Ground state of 19 particles with the Yukawa repulsion exp(−2r)/r on an open cylinder

19 identical classical particles lie on the cylinder ρ = 1, 0 ≤ z ≤ 4 (ρ is the distance from the z axis). Each of the 171 pairs adds v = exp(−2r)/r, with r the straight-line distance. Enclose the lowest energy E₀ over all configurations.

Bounds, including the cost of any other n, are rounded outwards (lower ones down, upper ones up). Gaps come from the printed bounds.

The tangent in r² at r = 3.25 gives v ≥ 0.0021973 − 0.00016424r² (rounded outwards). All points lie in a ball of squared radius 5, so Σ_pairs r² ≤ 1805, and E₀ ≥ 0.07. A regular 19-gon at ρ = 1 has the distances 0.329, 0.649, 0.952, 1.228, 1.471, 1.674, 1.832, 1.939, 1.993. Unrounded, they give v = 1.57, 0.420, 0.157, 0.0698, 0.0358, 0.0210, 0.0140, 0.0107, 0.00932, so E₀ ≤ 43.9.

The best of 600 numerical descents (point group Cs), with its particles grouped by place on the meridian, and with distances and energies from the unrounded positions:
particles | ρ | z | azimuths φ (°) | nearest r | Σv within
5 | 1 | 0 | 0 70 140 214 286 | 1.15 to 1.18 | 0.4648
4 | 1 | 1.23 to 1.36 | 70 166 250 334 | 1.3 to 1.35 | 0.1881
5 | 1 | 2.43 to 2.83 | 2 70 138 212 289 | 1.19 to 1.22 | 0.4245
5 | 1 | 4 | 33 108 178 250 322 | 1.15 to 1.18 | 0.4649
Pairs between rows add 0.3977 (1 with 2), 0.0283 (1 with 3), 0.0013 (1 with 4), 0.3890 (2 with 3), 0.0174 (2 with 4), 0.4147 (3 with 4). The total, verified and rounded up, gives E₀ ≤ 2.791.

Let K(x, x′) = Σ_m K_m(s, s′) cos m(φ − φ′), s being the place on the meridian. If each K_m is a positive semidefinite form in a few functions of s, then Σ_ij K, with i = j included, is a sum of squares. Subtracting it and sharing the one-body terms among the pairs gives E₀ ≥ 171 min [v − 2K(x, x′) + W(x) + W(x′)] with W = −K(x, x)/18. With functions adapted to the trial configuration above, a semidefinite program picks K at sampled positions, and the minimum is then bounded rigorously on small cells that cover all positions. Its dual, the relaxed optimum, is a pair distribution that no configuration need have. The table gives its (uncertified) particle count and mean z in zones cut midway between the rows above. Gaps are relative to 19a|v′(a)| = 5.11, with a = 1.18 the median nearest distance.
functions for m = 0, 1, … | relaxed optimum | lower bound | gap | seconds
4 3 1 | 4.96 at 0.02, 4.69 at 1.21, 4.44 at 2.81, 4.91 at 3.99 | 1.27 | 30% | 4.0
6 4 3 1 | 5.86 at 0.02, 3.54 at 1.43, 3.94 at 2.53, 5.66 at 3.98 | 2.087 | 14% | 4.4
8 6 6 4 3 | 4.99 at ≈0, 4.41 at 1.34, 4.61 at 2.64, 4.99 at 4 | 2.676 | 2.3% | 5.1
10 9 9 8 6 5 3 | 4.99 at ≈0, 4.51 at 1.34, 4.51 at 2.66, 4.99 at 4 | 2.746 | 0.88% | 10
13 12 11 11 10 9 7 6 3 | 4.98 at ≈0, 4.52 at 1.34, 4.52 at 2.66, 4.98 at 4 | 2.751 | 0.78% | 16

A harmonic costs nothing on a thin ring where its own sum vanishes. On the trial's first row of 5, the unrounded angles give Σ_ij cos m(φ − φ′) = 0.005, 0.004, 0.01, 0.08, 24.73, 0.15, 0.06, 0.03 for m = 1 to 8. Of the best kernel's gap of 0.040 (with shares from unrounded values), 44% is the trial's Σ_ij K, led by m = 0 (22%), m = 4 (8%) and m = 1 (5%). Passing from sampled positions to whole cells loses 7%, and the rest is pairs above the minimum.

The number n of particles with 0.625 < z < 3.375 is 9 in the trial and 9.04 in the best kernel's relaxed optimum. Once n is fixed, pairs with two, one or no particles there can have separate minima. For n = 9 a new kernel gives 36 × 0.014972 + 90 × 0.016286 + 45 × 0.016606 ≥ 2.752. One more kernel is made for n = 0 to 8 together and one for n = 10 to 19 together (40 s in all), and each n takes the best bound from any kernel, the earlier ones included:
n | E, at least
0 to 6 | 2.994
7 | 2.905
8 | 2.805
9 | 2.752
10 | 2.808
11 | 2.878
12 to 19 | 2.941
Every ground state thus has n = 9, and any other n costs at least 0.014 more. In all, 2.752 ≤ E₀ ≤ 2.791, a gap of 0.76% against the tangent's 53%.